Two-photon Rabi model: can a converged truncation be trusted?

A doublet (σz = ±1, σ₊ = σ₋† = |↑⟩⟨↓|) couples to an untruncated oscillator a. In units of a's quantum,
H = a†a + 6σz + 0.55(a² + a†²)(σ₊ + σ₋).
Among the states that H connects to |0,↓⟩ (no quanta), the lowest level seems to settle when a few are kept. Is that plateau the sector's ground energy?

Bounds are rounded outwards (lower ones down, upper ones up).

a²σ₊ annihilates |0,↓⟩, and a†²σ₊ and a†²σ₋ alternately generate |0,↓⟩, |2,↑⟩, |4,↓⟩, |6,↑⟩, |8,↓⟩, …. In this chain d(n) = ⟨n|H|n⟩ and β(n) = ⟨n−1|H|n⟩², counting sites from 0.
|4j,↓⟩: d(2j) = 4j − 6, β(2j) = 0.3025(4j)(4j−1).
|4j+2,↑⟩: d(2j+1) = (4j+2) + 6 = 4j + 8, β(2j+1) = 0.3025(4j+2)(4j+1).
Thus d = −6, 8, −2, 12, 2, 16, 6, 20, … and β = 0, 0.605, 3.63, 9.075, 16.94, 27.225, 39.93, 55.055, ….

Cut after sites 1, 2, 3, 4, 6 and 8, the chain gives the upper bounds −6.0430817, −6.0460116, −6.0464595, −6.0465291, −6.0465475 and −6.0465486.

Further along, a flat wave of alternating sign has about this energy:
n | (d(n) + d(n+1))/2 | β(n+1) | β(n+2) | mean d minus both √β
2 | 5 | 9.075 | 16.94 | −2.13
4 | 9 | 27.225 | 39.93 | −2.54
10 | 21 | 139.755 | 166.98 | −3.74
20 | 41 | 520.905 | 572.33 | −5.75
40 | 81 | 2009.205 | 2109.03 | −9.75
100 | 201 | 12282.105 | 12527.13 | −21.7
200 | 401 | 48763.605 | 49250.63 | −41.7

Far out, d grows as 4j and √β as 2.2j. Put the amplitudes 1, −1, … on the 20 sites from n = 2j, which have 19 links between them. The energy is (Σd − 2Σ√β)/20:
j | Σd | Σ√β ≥ | energy ≤
5 | 780 | 412.73 | −2.2
25 | 2380 | 1248.76 | −5.8
50 | 4380 | 2293.76 | −10.3
100 | 8380 | 4383.77 | −19.3
500 | 40380 | 21103.77 | −91.3
Its leading term is (4 − 38·2.2/20)j ≈ −0.180j, which tends to −∞. So H has no lower bound in this sector, and −6.0465486 is not a ground-state energy.

Longer cuts give −6.0465488 after site 30, −8.01 after site 50 and −17 after site 100.